First hole band in a continuum model of alternately twisted trilayer WS₂ at 2°

Take a moiré period of 9.1 nm and a mass of 0.4 mₑ, rounded so that a wave p = (h, j), in reciprocal vectors 60° apart, costs 61|p|² = 61(h² + hj + j²) meV. Summing over g = (1, 0), (−1, 1), (0, −1), and with illustrative couplings, one valley's holes see −22 Σ cos(g·r + 108°) in layer 1, −44 Σ cos(g·r − 108°) in layer 2 and −22 Σ cos(g·r + 108°) in layer 3. Tunnelling out of layer 2 multiplies by −24 Σ exp(iq·r), over q = (−1/3, −1/3), (2/3, −1/3), (−1/3, 2/3). Bloch vector k has p = k + G + K in layers 1 and 3 and k + G − K in layer 2, with K = (1/3, 1/3). G is any reciprocal vector. With bands E₁(k) ≤ E₂(k) ≤ …, bound the first one's width W and the gap Δ = min E₂ − max E₁, and test whether the band is topological.

Bounds not marked as approximate are rounded outwards (lower ones down, upper ones up), scaled squared distances up and margins down. Percentages and bounds on W and Δ come from the printed numbers.

The potential is at least −129.2 and the tunnelling at most 101.9 in norm, so H ≥ 61|p|² − 231.1. Using that on the waves beyond a cutoff, in the Schur complement, gives a lower matrix to set against Ritz's. At Γ and ±K, combine each wave with its turns by 120°, which takes (1, 0) to (−1, 1), and by 240°, weighted by 1, ωᵐ and ω²ᵐ, with ω = exp(2πi/3). H conserves this rotation index m, and the waves with |p|² ≤ 1/3 give these small matrices:

k | m | layer: diagonal entry | size of coupling | lowest level ≤ | with more waves
Γ | 0 | 1: 61/3 − 22 cos 108° ≈ 27.13; 2: 61/3 − 44 cos 108° ≈ 33.93; 3: 61/3 − 22 cos 108° ≈ 27.13 | 48, 48 | −37.43 | [−43.96, −43.95]
Γ | 1 | 1: 61/3 − 22 cos 228° ≈ 35.05; 2: 61/3 − 44 cos 228° ≈ 49.78; 3: 61/3 − 22 cos 228° ≈ 35.05 | 24, 24 | 7.69 | [−25.60, −25.59]
Γ | 2 | 1: 61/3 − 22 cos 348° ≈ −1.19; 2: 61/3 − 44 cos 348° ≈ −22.71; 3: 61/3 − 22 cos 348° ≈ −1.19 | 24, 24 | −47.55 | [−59.16, −59.15]
K | 0 | 1: 61/3 − 22 cos 108° ≈ 27.13; 2: 0; 3: 61/3 − 22 cos 108° ≈ 27.13 | 24√3, 24√3 | −46.76 | [−64.74, −64.73]
K | 1 | 1: 61/3 − 22 cos 348° ≈ −1.186; 3: 61/3 − 22 cos 348° ≈ −1.186 | 0 | −1.18 | [−25.89, −25.88]
K | 2 | 1: 61/3 − 22 cos 228° ≈ 35.054; 3: 61/3 − 22 cos 228° ≈ 35.054 | 0 | 35.06 | [−19.18, −19.17]
−K | 0 | 1: 0; 2: 61/3 − 44 cos 108° ≈ 33.93; 3: 0 | 24√3, 24√3 | −44.22 | [−52.41, −52.40]
−K | 1 | 2: 61/3 − 44 cos 348° ≈ −22.705 | – | −22.70 | [−57.63, −57.62]
−K | 2 | 2: 61/3 − 44 cos 228° ≈ 49.78 | – | 49.78 | [−15.42, −15.41]

In the whole zone |k| ≤ 1/√3, and one lower matrix serves for all levels below −24 if the omitted waves lie higher:

waves | omitted waves at least | upper − lower for E₁ and E₂ at the corners
36 | 61(√(13/3) − 1/√3)² − 231.1 ≈ −93 | no bound
63 | 61(√(19/3) − 1/√3)² − 231.1 ≈ −2 | up to about 27
108 | 61(√(31/3) − 1/√3)² − 231.1 ≈ 193 | up to about 0.030
162 | 61(√(49/3) − 1/√3)² − 231.1 ≈ 501 | up to about 0.00016

The rotations and a mirror with complex conjugation leave 1/6 of the zone, a triangle with corners Γ = (0, 0), K′ = (2/3, −1/3) and K = (1/3, 1/3) (K′ is equivalent to −K). Cut it into cells, and let μ ≤ E₁ be the lower matrix's least eigenvalue. For any point c, μ − 61|k − c|² is concave in k, so its least value at the corners bounds the whole cell. With rounded entries, four triangles give E₁ ≥ −66.61:

corners | μ there | c | 61 × squared distance to c | least difference
Γ, (1/3, −1/6), (1/6, 1/6) | −59.16, −59.83, −62.25 | (0.19, 0.08) | 3.52, 2.81, 0.37 | −62.68
(1/6, 1/6), (1/3, −1/6), K | −62.25, −59.83, −64.74 | (0.33, 0.16) | 1.57, 6.45, 1.87 | −66.61
(1/3, −1/6), (1/2, 0), K | −59.83, −62.17, −64.74 | (0.33, 0.16) | 6.45, 1.67, 1.87 | −66.61
(1/3, −1/6), K′, (1/2, 0) | −59.83, −57.63, −62.17 | (0.46, −0.04) | 2.94, 4.16, 0.30 | −62.77

From above, freeze each cell's lowest state at its centre. Its energy is convex in k, so the corners prove E₁ ≤ −55.31:

corners | frozen state's energy there
Γ, (1/3, −1/6), (1/6, 1/6) | −56.84, −58.23, −59.99
(1/6, 1/6), (1/3, −1/6), K | −61.92, −55.40, −62.43
(1/3, −1/6), (1/2, 0), K | −55.31, −61.85, −62.52
(1/3, −1/6), K′, (1/2, 0) | −58.04, −55.35, −60.09

E₂ is bounded from below like E₁, after adding to the lower matrix a large multiple of the projector on the centre's lowest state, which has rank one. Conversely, E₁ ≤ −64.735 at K, E₁ ≥ −57.623 at K′ and E₂ ≤ −52.403 at K′, so Δ ≤ 5.220 and W ≥ 7.112. The slack is the distance to that, as a share of it. Now bisect the worst cell repeatedly, each half keeping its parent's bound if that is better. Here the corner values and distances aren't rounded.

triangles, at most | min E₁ ≥ | max E₁ ≤ | min E₂ ≥ | W ≤ | slack | time
4 | −66.49 | −55.31 | −53.30 | 11.18 | 57% | 0.7 s
16 | −64.75 | −57.48 | −52.41 | 7.27 | 2.2% | 2.9 s
64 | −64.749 | −57.622 | −52.405 | 7.127 | 0.21% | 4.2 s

So 7.112 ≤ W ≤ 7.127 and 5.217 ≤ Δ ≤ 5.220 meV. The band is isolated, with Δ/W ≥ 0.73, and has m = 2, 0 and 1 at Γ, K and −K. Up to sign, their sum is the Chern number modulo 3, so that is a multiple of 3, perhaps zero.

As the bias (half of which is added to layer 1, and half taken from the last layer) varies from its 0 meV, these are the lowest state's m and the least margin by which it lies below the next:

bias | Γ | K | −K
0 | 2, by 15 | 0, by 38 | 1, by 5.2
5 | 2, by 15 | 0, by 38 | 1, by 5.1
15 | 2, by 14 | 0, by 36 | 1, by 4.5
40 | 2, by 13 | 0, by 28 | 1, by 0.50
80 | 2, by 9.7 | 0, by 13 | 0, by 11

So bands 1 and 2 touch at −K between 40 and 80.